A renormalized lower bound for the spin-1 Heisenberg chain with rhombic anisotropy

Each site n ∈ ℤ has a spin Sₙ of length 1 (ħ = 1), and

H = Σₙ [Sₙ·Sₙ₊₁ − 0.5 [(Sˣₙ)² − (Sʸₙ)²]].

Bound the ground-state energy per site, e, by consistent marginals that a matrix-product tensor compresses.

Bounds are rounded outwards (lower ones down, upper ones up). Gaps come from the printed numbers.

Turning every second spin by π about y makes the summand −SˣₙSˣₙ₊₁ + SʸₙSʸₙ₊₁ − SᶻₙSᶻₙ₊₁ − 0.5 (Sˣₙ)² + 0.5 (Sʸₙ)², and all below is in that frame. Take the matrix-product state with A(+) = [[5, −3], [−3, 2]], A(0) = [[6, 0], [0, −2]] and A(−) = [[5, 3], [3, 2]]. On the entries 11, 12, 22 of a symmetric M, its transfer map M → ΣAMAᵀ is [[86, 0, 18], [0, 26, 0], [18, 0, 12]], with leading eigenvalue 49 + √1693 ≈ 90.15. Contracting with the fixed point [[0.813, 0], [0, 0.187]] (shown rounded) on both sides gives ⟨SˣₙSˣₙ₊₁⟩ = 0.84217, ⟨SʸₙSʸₙ₊₁⟩ = −0.17560, ⟨SᶻₙSᶻₙ₊₁⟩ = 0.25089, ⟨(Sˣₙ)²⟩ = 0.91265 and ⟨(Sʸₙ)²⟩ = 0.46882, so e ≤ −1.4905. Bond dimension χ = 48 gives e ≤ −1.5093. The best product state found has −1.2656, which puts the correlation energy at about 0.2437. Gaps to −1.5093, in brackets below, are fractions of that.

Minimizing the energy over density matrices of a window whose left and right marginals agree gives e ≥ −2.056 on 2 sites (224%), −1.618 on 3 (45%), −1.584 on 4 (31%) and −1.543 on 5 (14%), the last in 2 s.

Beyond four sites, keep only ω = (1⊗W⊗1)ρ(1⊗W⊗1)ᵀ, of side 9χ², where W sends the inner spins to the product of their matrices: ++ → [[34, −21], [−21, 13]], +0 → [[30, 6], [−18, −4]], +− → [[16, 9], [−9, −5]], 0+ → [[30, −18], [6, −4]], 00 → [[36, 0], [0, 4]], 0− → [[30, 18], [−6, −4]], −+ → [[16, −9], [9, −5]], −0 → [[30, −6], [18, −4]], −− → [[34, 21], [21, 13]], and so on. If R and L multiply in one more spin's matrix on the right and on the left, the next length's ω′ ⪰ 0 has tr_right ω′ = (1⊗R)ω(1⊗R)ᵀ and tr_left ω′ = (L⊗1)ω(L⊗1)ᵀ. The state is also averaged over the rotation by π about z and the rotation by π about x, which the four-site ρ must respect. The true state meets all these conditions whatever the tensor, so each entry below is a lower bound on e. A column ends when it stalls, closes the gap or grows costly.

sites | side of ρ | the tensor above | a χ = 3 tensor with energy −1.5062
6 | 729 | −1.534 (10%), 0.3 s | −1.532 (9.3%), 2 s
8 | 6561 | −1.526 (6.9%), 0.3 s | −1.520 (4.4%), 4 s
12 | 3¹² | −1.524 (6.0%), 0.6 s | −1.5156 (2.6%), 9 s
16 | 3¹⁶ | −1.524 (6.0%), 0.9 s | −1.5152 (2.4%), 14 s
24 | 3²⁴ | not run | −1.5151 (2.4%), 34 s

Compression leaves a gap of 0.0058 at best in this table, 5.8 times smaller than the 0.0337 of five full sites. A random χ = 2 tensor gives −1.547 (15%) on 12 sites. Altogether −1.5151 ≤ e ≤ −1.5093. The lower bound comes from the table's entry for 24 sites and χ = 3, and the upper from the state with χ = 48, by separate certificates that are not printed.

uncertified mean, in the turned frame | optimum on 24 sites, χ = 3 | a trial state of large χ
SˣₙSˣₙ₊₁ | 0.7566 | 0.7811
SʸₙSʸₙ₊₁ | −0.2394 | −0.2227
SᶻₙSᶻₙ₊₁ | 0.3364 | 0.3121
(Sˣₙ)² | 0.8625 | 0.8770
(Sʸₙ)² | 0.4972 | 0.4900